Charge transfer with four strictly correlated electrons on 7 sites of a square lattice

A finite lattice model has four electrons, at most two per site. The sites are A (1,0), B (0,1), C (1,1), D (2,1), E (1,2), F (1,3), G (1,4):

    A
  B C D
    E
    F
    G

The Coulomb pair energy 60/r is rounded to w = 60, 42, 30, 27, 20, 19, 15 at squared distances r² = 1, 2, 4, 5, 9, 10, 16. A pair on one site has w = 180. For 0 ≤ x ≤ 1 the mean occupations are ρ = A 0.3, B 0.5, C 0.9, D 0.5, E 1.3 − x, F 0.5, G x. A plan is a mixture of configurations (lists of occupied sites) with these means, and V(x) is the least mean repulsion of any plan.

The pair energies are
    A   B   C   D   E   F   G
A 180  42  60  42  30  20  15
B     180  60  30  42  27  19
C         180  60  60  30  20
D             180  42  27  19
E                 180  60  30
F                     180  60
G                         180

Lower bounds. For a potential u on the sites, let c be the least of repulsion minus summed u over the 161 configurations. Averaging over a plan gives V(x) ≥ c + Σ u_i ρ_i(x), a line of slope u_G − u_E. Each u below is optimal at the stated x, and a configuration that attains c is in brackets.
1. At x = 0, u = (44, 63, 124, 63, 208, 48, 0) has c = 420 − 584 = −164 (ACEE) and Σuρ = 482.2 − 208x, so V ≥ 318.2 − 208x.
2. At x = 1, u = (7, 18, 62, 18, 36, 26, 0) has c = 215 − 105 = 110 (ACEG) and Σuρ = 135.7 − 36x, so V ≥ 245.7 − 36x.
3. Lines 1 and 2 cross at x ≈ 0.42, where u = (46, 63, 112, 63, 106, 46, 0) has c = 228 − 278 = −50 (ABDE) and Σuρ = 338.4 − 106x, so V ≥ 288.4 − 106x.
4. Lines 1 and 3 cross at x ≈ 0.29, where u = (44, 63, 114, 63, 198, 48, 0) has c = 260 − 404 = −144 (ACEF) and Σuρ = 460.2 − 198x, so V ≥ 316.2 − 198x.
5. Lines 2 and 3 cross at x = 0.61, where u = (2, 18, 67, 18, 60, 45, 0) has c = 260 − 174 = 86 (ACEF) and Σuρ = 179.4 − 60x, so V ≥ 265.4 − 60x.
6. Lines 3 and 4 cross at x ≈ 0.30, where u = (44, 63, 114, 63, 108, 48, 0) has c = 260 − 314 = −54 (ACEF) and Σuρ = 343.2 − 108x, so V ≥ 289.2 − 108x.
7. Lines 2 and 5 cross at x ≈ 0.82, where u = (2, 18, 67, 18, 41, 26, 0) has c = 215 − 110 = 105 (ACEG) and Σuρ = 145.2 − 41x, so V ≥ 250.2 − 41x.

Upper bounds. At both ends, and wherever the highest line changes, a plan attains it:
x = 0: 0.2 ACEE + 0.2 BCDE + 0.2 BCEF + 0.2 CDEF + 0.1 ACEF + 0.1 BDEE costs 0.2·420 + 0.2·294 + 0.2·279 + 0.2·279 + 0.1·260 + 0.1·378 = 318.2.
Lines 1 and 4, x = 2/10 = 0.2: 0.3 ACEF + 0.2 BCDE + 0.2 BCEG + 0.2 CDEF + 0.1 BDEE costs 0.3·260 + 0.2·294 + 0.2·231 + 0.2·279 + 0.1·378 = 276.6.
Lines 4 and 6, x = 27/90 = 0.3: 0.3 ACEF + 0.2 BCDE + 0.2 BCEG + 0.1 BDEF + 0.1 CDEF + 0.1 CDEG costs 0.3·260 + 0.2·294 + 0.2·231 + 0.1·228 + 0.1·279 + 0.1·231 = 256.8.
Lines 6 and 3, x = 0.8/2 = 0.4: 0.3 ACEF + 0.2 BCEG + 0.2 CDEG + 0.1 BCDE + 0.1 BCDF + 0.1 BDEF costs 0.3·260 + 0.2·231 + 0.2·231 + 0.1·294 + 0.1·234 + 0.1·228 = 246.
Lines 3 and 5, x = 23/46 = 0.5: 0.3 ACEF + 0.2 BCDF + 0.2 BCEG + 0.2 CDEG + 0.1 BDEG costs 0.3·260 + 0.2·234 + 0.2·231 + 0.2·231 + 0.1·182 = 235.4.
Lines 5 and 7, x = 15.2/19 = 0.8: 0.3 ACEG + 0.2 BCDF + 0.2 BCFG + 0.1 BDEG + 0.1 CDEG + 0.1 CDFG costs 0.3·215 + 0.2·234 + 0.2·216 + 0.1·182 + 0.1·231 + 0.1·216 = 217.4.
Lines 7 and 2, x = 4.5/5 = 0.9: 0.3 ACEG + 0.2 BCFG + 0.2 CDFG + 0.1 BCDF + 0.1 BCDG + 0.1 BDEG costs 0.3·215 + 0.2·216 + 0.2·216 + 0.1·234 + 0.1·208 + 0.1·182 = 213.3.
x = 1: 0.2 ACEG + 0.2 BCDG + 0.2 BCFG + 0.2 CDFG + 0.1 ACFG + 0.1 BDEG costs 0.2·215 + 0.2·208 + 0.2·216 + 0.2·216 + 0.1·205 + 0.1·182 = 209.7.
Mixing neighbouring plans attains it in between, so V is exact throughout. Its greatest sag below its end-to-end chord is 28.85, and relative to that the largest gap was 46% with 2 lines, 18% with 3 or 4 and 1.4% with 5 or 6.

At a kink two potentials are optimal, so their difference stops a combination of counts n from fluctuating:
x | slope | in every optimal plan
0.2 | −208 → −198 | n(CE) = 2
0.3 | −198 → −108 | n(E) = 1
0.4 | −108 → −106 | 2n(A) + n(BDG) = 2
0.5 | −106 → −60 | 45n(G) + 44n(F) + n(A) − n(E) = 44, and also n(FG) = 1
0.8 | −60 → −41 | n(EF) = 1
0.9 | −41 → −36 | n(A) − n(CE) = −1
For any bias b between −198 and −108, V(x) − bx is least at x = 0.3.